Cutting a C₁₉H₁₃ anion with four hexagons into fragments: lower bounds in the Hubbard model

The neutral parent is C₁₉H₁₃, with the SMILES [CH2]C1=C2C=CC=C3C4=CC=CC(=C)C4=CC(=C23)C=C1. Its 19 carbons, numbered in that order, have one π orbital each, and the 22 bonds are 1–2–…–13, 14–15–16–17, 18–19, 2–19, 3–17, 7–17, 8–14, 12–14 and 16–18. The Hamiltonian is H = −t Σ hᵢⱼ + U Σ nᵢ↑nᵢ↓, where hᵢⱼ = Σσ (c†ᵢσ cⱼσ + h.c.) hops along a bond. Here t = 1 and U = 4, so energies are in units of t.

We bound E₀, the lowest energy of this finite lattice model with 20 π electrons, using interacting pieces of at most six atoms.

Bounds are rounded outwards (lower ones down, upper ones up). Gaps and percentages come from the printed numbers.

From above, the best determinant found, which breaks spin symmetry with |n↑ − n↓| up to 0.89, gives −6.927 and a matrix-product state of bond dimension 200 gives E₀ ≤ −9.493, with a hopping energy of −21.0. For a lower bound, put xᵢ = nᵢ − 1 and qᵢ = xᵢ²/2. Since Σxᵢ = 1, the on-site terms equal 4Σqᵢ + 2, and any multiple μ(Σxᵢ − 1) can be subtracted. If H is cut into pieces, E₀ is at least the sum of their lowest eigenvalues, each taken over all electron numbers N and spins S (Anderson's bound).

Start with the bonds. Each term is shared equally among those of the 22 pieces that contain it. Here μ = 2.4, which leaves a constant of 4.4. Like pieces share a row.

piece | how many | N, S | energy ≥
−h₁₂ + 4q₁ + (4/3)q₂ − 2.4x₁ − 0.8x₂ | 2 | 3, 1/2 | −1.276
−h₂₃ + (4/3)(q₂ + q₃) − 0.8(x₂ + x₃) | 7 | 2, 0 | −1.442
−h₂,₁₉ + (4/3)q₂ + 2q₁₉ − 0.8x₂ − 1.2x₁₉ | 8 | 2, 0 | −1.350
−h₄₅ + 2(q₄ + q₅) − 1.2(x₄ + x₅) | 5 | 2, 0 | −1.237

So E₀ ≥ 4.4 − 2×1.276 − 7×1.442 − 8×1.350 − 5×1.237 = −25.231. The pieces' ground states disagree: ⟨q₂⟩ is 0.158 in {2, 19} but 0.217 in {1, 2} (the trial state has 0.133). Moving a little of a term to the piece where it contributes the higher energy raises the sum.

The next table tunes the shares, then adds a free-electron piece that spans the whole graph (its minimum is −Σ|one-electron levels|), and then lets overlapping pieces trade terms Sᵢ·Sⱼ, xᵢxⱼ and longer hops that cancel in the sum. Each entry has its own tuned μ. A piece that lies inside a larger one is dropped. A linking piece is a bond that those rings miss, with its neighbours if that makes at most six.

pieces | how many | atoms in each | equal | tuned | free piece | trades | gap/hopping energy | seconds
bonds | 22 | 2 | −25.19 | −25.00 | −17.93 | −17.93 | 40% | 4.0
stars (an atom and its neighbours) | 17 | 3–4 | −13.96 | −12.37 | −12.37 | −12.28 | 13% | 6.5
connected triples | 33 | 3 | −16.27 | −15.17 | −14.48 | −14.19 | 22% | 17
hexagons with linking pieces | 6 | 4–6 | −12.77 | −12.25 | −12.13 | −11.96 | 12% | 22
connected sets of four | 57 | 4 | −16.10 | −12.03 | −12.03 | −11.73 | 11% | 190
bonds with all their neighbours | 20 | 4–6 | −13.64 | −11.54 | −11.54 | −11.13 | 7.8% | 110

For the bonds with all their neighbours, the three steps remove 51%, 0% and 10% of the equal shares' gap. The connected sets of four end above the hexagons with linking pieces, although the latter have up to six atoms.

Here is a whole certificate on the hexagons with linking pieces, with the shares from the column “free piece” rounded. Here μ = 1.2, which leaves a constant of 3.2. A piece's slack is its mean in the trial state less its bound.

piece | copies | N, S | energy ≥ | slack
−h₁₂ − 0.6(h₂₃ + h₂,₁₉) + 4q₁ + 3.2q₂ + 0.4q₃ + 0.5q₁₉ − 1.2x₁ − 0.8x₂ − 0.1x₃ − 0.2x₁₉ | 1 | 5, 1/2 | −1.494 | 0.204
−0.3(h₂₃ + h₃,₁₇) − 0.4(h₂,₁₉ + h₁₆,₁₇) − 0.9h₁₆,₁₈ − h₁₈,₁₉ + 0.8q₂ + 1.1q₃ + 2.1q₁₆ + 1.3q₁₇ + 4q₁₈ + 3.5q₁₉ − 0.4x₂ − 0.3(x₃ + x₁₇) − 0.6x₁₆ − 1.2x₁₈ − x₁₉ | 1 | 6, 0 | −2.153 | 0.460
−0.9h₃₄ − 0.5h₃,₁₇ − (h₄₅ + h₅₆) − 0.8h₆₇ − 0.4h₇,₁₇ + 2.5q₃ + 4(q₄ + q₅ + q₆) + 2.2q₇ + 1.5q₁₇ − 0.8x₃ − 1.2(x₄ + x₅ + x₆) − 0.7x₇ − 0.5x₁₇ | 1 | 7, 1/2 | −2.910 | 0.353
−0.5(h₇₈ + h₈,₁₄) − 0.3h₇,₁₇ − 0.9(h₁₄,₁₅ + h₁₅,₁₆) − 0.4h₁₆,₁₇ + 1.8q₇ + 1.9(q₈ + q₁₆) + 2.3q₁₄ + 4q₁₅ + 1.2q₁₇ − 0.5(x₇ + x₈) − 0.7x₁₄ − 1.2x₁₅ − 0.6x₁₆ − 0.4x₁₇ | 1 | 7, 1/2 | −2.323 | 0.657
−0.8h₈₉ − 0.3(h₈,₁₄ + h₁₂,₁₄) − (h₉,₁₀ + h₁₀,₁₁) − 0.5h₁₁,₁₂ + 2.1q₈ + 4(q₉ + q₁₀) + 3.6q₁₁ + 0.9q₁₂ + 1.1q₁₄ − 0.7x₈ − 1.2(x₉ + x₁₀) − 1.1x₁₁ − 0.4x₁₂ − 0.3x₁₄ | 1 | 7, 1/2 | −2.490 | 0.352
−0.5h₁₁,₁₂ − h₁₂,₁₃ − 0.7h₁₂,₁₄ + 0.4q₁₁ + 3.1q₁₂ + 4q₁₃ + 0.6q₁₄ − 0.1x₁₁ − 0.8x₁₂ − 1.2x₁₃ − 0.2x₁₄ | 1 | 5, 1/2 | −1.497 | 0.203
−0.1(h₂₃ + h₃₄ + h₁₄,₁₅ + h₁₅,₁₆ + h₁₆,₁₈) − 0.2(h₃,₁₇ + h₆₇ + h₈₉ + h₈,₁₄ + h₁₆,₁₇) − 0.5h₇₈ − 0.3h₇,₁₇ | 1 | free | −2.607 | 0.551

So E₀ ≥ 3.2 − 1.494 − 2.153 − 2.910 − 2.323 − 2.490 − 1.497 − 2.607 = −12.274. The slacks add up to 2.780, which is this certificate's gap up to rounding, and 24% of that lies in the piece on {7, 8, 14, 15, 16, 17}. The best entry in the table of all the cuts gives −11.13 ≤ E₀ ≤ −9.493.